Zero-energy scattering off a soft barrier

(a) In three dimensions H = −∇² + V (ħ²/2m = 1), with V = 2/r − 4 + 2r for r < 1 and V = 0 beyond. The regular zero-energy solution with ℓ = 0 has the radial part 1 − a/r outside. Enclose a.
(b) The regular zero-energy solution with ℓ = 2 has the radial part r²(1 − a/r⁵) outside. The rest is as in (a).

Bounds are rounded outwards (lower ones down, upper ones up). Gaps and percentages come from the rounded numbers as printed.

(a) Write that part as f. Then f + Kf = 1, where K takes each rⁿ in Vf to (n + 3 − rⁿ⁺²)/((n + 2)(n + 3)). K is positive for the product (f, g) = ∫Vfg r²dr, and a = (1, (1 + K)⁻¹1). The Born terms are mₖ = (1, Kᵏ1).

m₀ = (1, 1) = 1 − 4/3 + 1/2 = 1/6. As K ≥ 0, a ≤ 1/6 < 0.16667.

K1 = 2/3 − r + 2r²/3 − r³/6, so m₁ = (1, K1) = 2/3 − 14/9 + 5/3 − 1 + 1/3 − 1/21 = 4/63. Schwinger's a ≥ 2(1, g) − (g, (1 + K)g) with constant g gives a ≥ m₀²/(m₀ + m₁) = (1/6)²/(29/126) = 7/58 > 0.12068.

m₂ = (K1, K1) = 4/9 − 40/27 + 5/2 − 8/3 + 52/27 − 20/21 + 5/16 − 5/81 + 1/180 = 1187/45360. The same step on m₀ − a = (1, K(1 + K)⁻¹1) gives a ≤ m₀ − m₁²/(m₁ + m₂) = 1/6 − (4/63)²/(581/6480) < 0.12171.

So 0.12068 ≤ a ≤ 0.12171, a gap of 0.85% of a itself. Numerically (uncertified) a ≈ 0.121634. On the same scale the lower bound misses it by 0.78%, and the upper bounds 0.16667 and 0.12171 by 37% and 0.062%. The partial sums of the Born series Σ(−1)ᵏmₖ are 0.167, 0.103 and 0.129.

(b) Write that part as r²f. Then f + Kf = 1, where K takes each rⁿ in Vf to ((n + 7)/5 − rⁿ⁺²)/((n + 2)(n + 7)). K is positive for the product (f, g) = (1/5)∫Vfg r⁶dr, and a = (1, (1 + K)⁻¹1).

m₀ = (1, 1) = 1/15 − 4/35 + 1/20 = 1/420. As K ≥ 0, a ≤ 1/420 < 0.00238096.

K1 = 2/15 − r/3 + 2r²/7 − r³/12, so m₁ = (1, K1) = 2/225 − 6/175 + 19/350 − 83/1890 + 19/1050 − 1/330 = 2/51975. Schwinger's a ≥ 2(1, g) − (g, (1 + K)g) with constant g gives a ≥ m₀²/(m₀ + m₁) = (1/420)²/(503/207900) = 33/14084 > 0.00234308.

m₂ = (K1, K1) = 4/3375 − 8/1125 + 67/3500 − 142/4725 + 3307/110250 − 262/13475 + 563/70560 − 31/16380 + 1/5040 = 29/30270240. The same step on m₀ − a = (1, K(1 + K)⁻¹1) gives a ≤ m₀ − m₁²/(m₁ + m₂) = 1/420 − (2/51975)²/(5969/151351200) < 0.00234341.

So 0.00234308 ≤ a ≤ 0.00234341, a gap of 0.014% of a itself. Numerically (uncertified) a ≈ 0.002343403. On the same scale the lower bound misses it by 0.014%, and the upper bounds 0.00238096 and 0.00234341 by 1.6% and under 0.01%. The partial sums of the Born series Σ(−1)ᵏmₖ are 0.00238, 0.00234 and 0.00234.